A sum of squares for free fermions on a graph of five sites and five bonds

The c are fermion operators, and n = c†c. There are N particles. Enclose the lowest eigenvalue E₀ of
  (a) H = 4n₄ + 4n₅ − (c†₁c₂ + c†₁c₃ + c†₂c₄ + c†₃c₄ + c†₄c₅ + h.c.); N = 2
  (b) H = −2n₄ − n₅ − (c†₁c₂ + c†₁c₃ + c†₂c₄ + c†₃c₄ + c†₄c₅ + h.c.); N = 3

Bounds are rounded outwards (lower ones down, upper ones up). Unless stated otherwise, percentages come from the rounded numbers as printed.

(a) The aim is to write the energy as a constant plus squares A†A, whose means cannot be negative. H is unchanged by complex conjugation and the site permutation (2 3). Average the ground state over the group that these generate, and write ≃ between operators that then have equal means. Then H ≃ 4n₄ + 4n₅ − 4c†₁c₂ − 4c†₂c₄ − 2c†₄c₅. Take
  A₁ = c₁ − 2c₂ − 2c₃ + 6c₄
    A₁†A₁ = n₁ + 4n₂ + 4n₃ + 36n₄ − (2c†₁c₂ + 2c†₁c₃ − 6c†₁c₄ − 4c†₂c₃ + 12c†₂c₄ + 12c†₃c₄ + h.c.) ≃ n₁ + 8n₂ + 36n₄ − 8c†₁c₂ + 12c†₁c₄ + 8c†₂c₃ − 48c†₂c₄
  A₂ = 2c₄ − 3c₅
    A₂†A₂ = 4n₄ + 9n₅ − (6c†₄c₅ + h.c.) ≃ 4n₄ + 9n₅ − 12c†₄c₅
  A₃ = 7c†₁ + c†₂ + 11c†₃ + 2c†₄
    A₃†A₃ = 175 − 49n₁ − n₂ − 121n₃ − 4n₄ − (7c†₁c₂ + 77c†₁c₃ + 14c†₁c₄ + 11c†₂c₃ + 2c†₂c₄ + 22c†₃c₄ + h.c.) ≃ 175 − 49n₁ − 122n₂ − 4n₄ − 168c†₁c₂ − 28c†₁c₄ − 22c†₂c₃ − 48c†₂c₄
  (Σn − 2) ≃ −2 + n₁ + 2n₂ + n₄ + n₅, whose mean is 0
Let W = 3A₁†A₁ + 8A₂†A₂ + A₃†A₃ + 49(Σn − 2), and compare it with the energy term by term:
operator | coefficient in W | in 48H
c†₁c₂ | 3·(−8) − 168 = −192 | −192
c†₂c₄ | 3·(−48) − 48 = −192 | −192
c†₄c₅ | 8·(−12) = −96 | −96
n₄ | 3·36 + 8·4 − 4 + 49 = 185 | 192
n₅ | 8·9 + 49 = 121 | 192
n₁ | 3 − 49 + 49 = 3 | 0
c†₁c₄ | 3·12 − 28 = 8 | 0
n₂ | 3·8 − 122 + 49·2 = 0 | 0
c†₂c₃ | 3·8 − 22 = 2 | 0
1 | 175 + 49·(−2) = 77 | 0
So 48H ≃ W − 77 − 3n₁ + 7n₄ + 71n₅ − 8c†₁c₄ − 2c†₂c₃. As ⟨W⟩ ≥ 0 and products of n's have means in [0, 1] and the other terms in [−½, ½], E₀ ≥ (−77 − 3 − 4 − 1)/48 = −85/48 ≥ −1.7709.

For an upper bound, take the state (unnormalized; a ket lists its sites' occupations, and its own creation operators stand in the order of those sites):
  3|11000⟩ − 3|10100⟩ − 5|01100⟩ − |01010⟩ + |00110⟩ on sites 1, 2, 3, 4 and 5, with ⟨c†₁c₂⟩ = ⟨c†₁c₃⟩ = 1/3, ⟨c†₂c₄⟩ = ⟨c†₃c₄⟩ = 1/9, ⟨c†₄c₅⟩ = ⟨n₅⟩ = 0, ⟨n₄⟩ = 2/45
This gives −4·(1/3) − 4·(1/9) = −16/9 from the hopping and 4·(2/45) = 8/45 from the site terms. So ⟨H⟩ = −8/5 = −1.6.

Hence −1.7709 ≤ E₀ ≤ −1.6, a gap of 9.6% of the energy that the trial state gains by hopping (1.778). Numerically (uncertified) E₀ ≈ −1.6102, so the lower bound has 94% of the slack. Of the unrounded lower bound's slack in the ground state, in shares rounded to add up, the squares in turn hold 3%, 8%, 4%, and the leftover terms 85%.

(b) Average as before. Then H ≃ −2n₄ − n₅ − 4c†₁c₂ − 4c†₂c₄ − 2c†₄c₅. Take
  A₁ = 5c₁ − 4c₂ − 6c₃ + 3c₄ − c₅
    A₁†A₁ = 25n₁ + 16n₂ + 36n₃ + 9n₄ + n₅ − (20c†₁c₂ + 30c†₁c₃ − 15c†₁c₄ + 5c†₁c₅ − 24c†₂c₃ + 12c†₂c₄ − 4c†₂c₅ + 18c†₃c₄ − 6c†₃c₅ + 3c†₄c₅ + h.c.) ≃ 25n₁ + 52n₂ + 9n₄ + n₅ − 100c†₁c₂ + 30c†₁c₄ − 10c†₁c₅ + 48c†₂c₃ − 60c†₂c₄ + 20c†₂c₅ − 6c†₄c₅
  A₂ = 6c†₁ + 5c†₂ + 5c†₃ − 4c†₅
    A₂†A₂ = 102 − 36n₁ − 25n₂ − 25n₃ − 16n₅ − (30c†₁c₂ + 30c†₁c₃ − 24c†₁c₅ + 25c†₂c₃ − 20c†₂c₅ − 20c†₃c₅ + h.c.) ≃ 102 − 36n₁ − 50n₂ − 16n₅ − 120c†₁c₂ + 48c†₁c₅ − 50c†₂c₃ + 80c†₂c₅
  A₃ = c†₁ + 2c†₂ + 2c†₃ + 6c†₄ + 3c†₅
    A₃†A₃ = 54 − n₁ − 4n₂ − 4n₃ − 36n₄ − 9n₅ − (2c†₁c₂ + 2c†₁c₃ + 6c†₁c₄ + 3c†₁c₅ + 4c†₂c₃ + 12c†₂c₄ + 6c†₂c₅ + 12c†₃c₄ + 6c†₃c₅ + 18c†₄c₅ + h.c.) ≃ 54 − n₁ − 8n₂ − 36n₄ − 9n₅ − 8c†₁c₂ − 12c†₁c₄ − 6c†₁c₅ − 8c†₂c₃ − 48c†₂c₄ − 24c†₂c₅ − 36c†₄c₅
  (Σn − 3) ≃ −3 + n₁ + 2n₂ + n₄ + n₅, whose mean is 0
Let W = 2A₁†A₁ + A₂†A₂ + 5A₃†A₃ − 7(Σn − 3):
operator | in W | in 90H
c†₁c₂ | 2·(−100) − 120 + 5·(−8) = −360 | −360
c†₂c₄ | 2·(−60) + 5·(−48) = −360 | −360
c†₄c₅ | 2·(−6) + 5·(−36) = −192 | −180
n₄ | 2·9 + 5·(−36) − 7 = −169 | −180
n₅ | 2 − 16 + 5·(−9) − 7 = −66 | −90
n₁ | 2·25 − 36 + 5·(−1) − 7 = 2 | 0
c†₁c₄ | 2·30 + 5·(−12) = 0 | 0
c†₁c₅ | 2·(−10) + 48 + 5·(−6) = −2 | 0
n₂ | 2·52 − 50 + 5·(−8) − 7·2 = 0 | 0
c†₂c₃ | 2·48 − 50 + 5·(−8) = 6 | 0
c†₂c₅ | 2·20 + 80 + 5·(−24) = 0 | 0
1 | 102 + 5·54 − 7·(−3) = 393 | 0
So 90H ≃ W − 393 − 2n₁ − 11n₄ − 24n₅ + 2c†₁c₅ − 6c†₂c₃ + 12c†₄c₅. Thus E₀ ≥ (−393 − 2 − 11 − 24 − 1 − 3 − 6)/90 = −44/9 ≥ −4.8889.

For an upper bound, take the state:
  |11010⟩ + 2|11001⟩ + |10110⟩ + 2|10101⟩ + 7|10011⟩ + 4|01011⟩ + 4|00111⟩ on sites 1, 2, 3, 4 and 5, with ⟨c†₁c₂⟩ = ⟨c†₁c₃⟩ = 4/13, ⟨c†₂c₄⟩ = ⟨c†₃c₄⟩ = 2/13, ⟨c†₄c₅⟩ = 4/91, ⟨n₄⟩ = 83/91, ⟨n₅⟩ = 89/91
This gives −4·(4/13) − 4·(2/13) − 2·(4/91) = −176/91 from the hopping and −2·(83/91) − 89/91 = −255/91 from the site terms. So ⟨H⟩ = −431/91 ≤ −4.7362.

Hence −4.8889 ≤ E₀ ≤ −4.7362, a gap of 7.9% of the energy that the trial state gains by hopping (1.934). Numerically E₀ ≈ −4.7411, so the lower bound has 97% of the slack. The squares hold 6%, 10%, under 1%, and the leftover terms 84%.